The best order of 5 unequal ions in a linear harmonic trap

5 classical particles move on the x axis: 4 of kind A (charge q = 3, trap energy 0.5x²) and 1 of kind B (charge q = 4, trap energy 0.5x²). A pair at distance r adds qq′/r. Find the order in the ground state, and enclose its energy E₀.

Bounds, including the cost of other orders, are rounded outwards (lower ones down, upper ones up), and the closest rival's energy down and its slack up. Percentages come from the printed bounds.

Clusters first. Write each trap energy as kx²/2. The k total 5, so Lagrange's identity bounds the trap energy below by Σ_pairs kk′r²/10, and each pair can be minimized alone.
pair | number | energy | best r | minimum
AA | 6 | (1/10)r² + 9/r | 3.557 | 3.7954
AB | 4 | (1/10)r² + 12/r | 3.915 | 4.5979
So E₀ ≥ 41.16. The sum of a triple's three such pair energies has the minimum (certified as below) AAA 12.704 (×4), AAB 14.314 (×6). Each pair lies in 3 triples, and dividing the total by 3 gives E₀ ≥ 45.56. The 5 clusters of 4, divided by 3, give 48.82.

In a fixed order each pair energy is convex in x′ − x, so it lies above its tangent at trial positions, a constant force qq′/r². The particles then decouple. With G the net force on one from the others, minimizing kx²/2 − Gx gives E ≥ E_trial − Σ (kx − G)²/(2k) for that whole order. Take AAAAB at −3.7, −1.8, −0.1, 1.7, 3.9. For each later particle, a row gives the distance, the pair energy and the force on that particle.
A₁ | 1.9, 4.737, 2.493 | 3.6, 2.5, 0.694 | 5.4, 1.667, 0.309 | 7.6, 1.579, 0.208
A₂ | 1.7, 5.294, 3.114 | 3.5, 2.571, 0.735 | 5.7, 2.105, 0.369
A₃ | 1.8, 5, 2.778 | 4, 3, 0.75
A₄ | 2.2, 5.455, 2.479
particle | G | kx | slack
A₁ | −3.704 | −3.7 | 8.0×10⁻⁶
A₂ | −1.725 | −1.8 | 0.0028
A₃ | 0.28 | −0.1 | 0.072
A₄ | 1.343 | 1.7 | 0.064
B₅ | 3.806 | 3.9 | 0.0044
The rows' pair energies sum to 10.483 + 9.97 + 8 + 5.455, and the trap adds 17.520. The minimum for AAAAB is therefore in [51.28, 51.43].

trial for AAAAB | lower | upper | gap/E₀
equal spacing 1.9 from −3.8, matched to the equilibrium | 49.1 | 51.8 | 5.3%
equilibrium rounded to 0.1 | 51.28 | 51.43 | 0.29%
equilibrium rounded to 0.01 | 51.4078 | 51.4092 | 0.0027%
equilibrium rounded to 0.001 | 51.408910 | 51.408949 | 7.6×10⁻⁵%
Measured from the final upper bound, the cluster bounds leave 20%, 11% and 5.0%.

The closest rival, AAABA, taken at −3.7, −1.8, −0.1, 1.8, 3.9, has the unbalanced forces −0.04, −0.024, 0.022, 0.126, −0.184, so it can't go below its energy less its slack, 52.784 − 0.027 = 52.757. Certifying all 3 orders (up to reflection) at their equilibria, in interval arithmetic, took under 0.01 s.
rank | order | spacings | E, at least
1 | AAAAB | 1.91, 1.71, 1.72, 2.20 | 51.408944
2 | AAABA | 1.91, 1.71, 1.90, 2.06 | 52.77
3 | AABAA | 1.90, 1.87, 1.87, 1.90 | 53.17
The first equilibrium's energy is at most 51.408945. So 51.408944 ≤ E₀ ≤ 51.408945, and the ground state is AAAAB. Any inequivalent order costs at least 1.3 more, about 2.5% of E₀.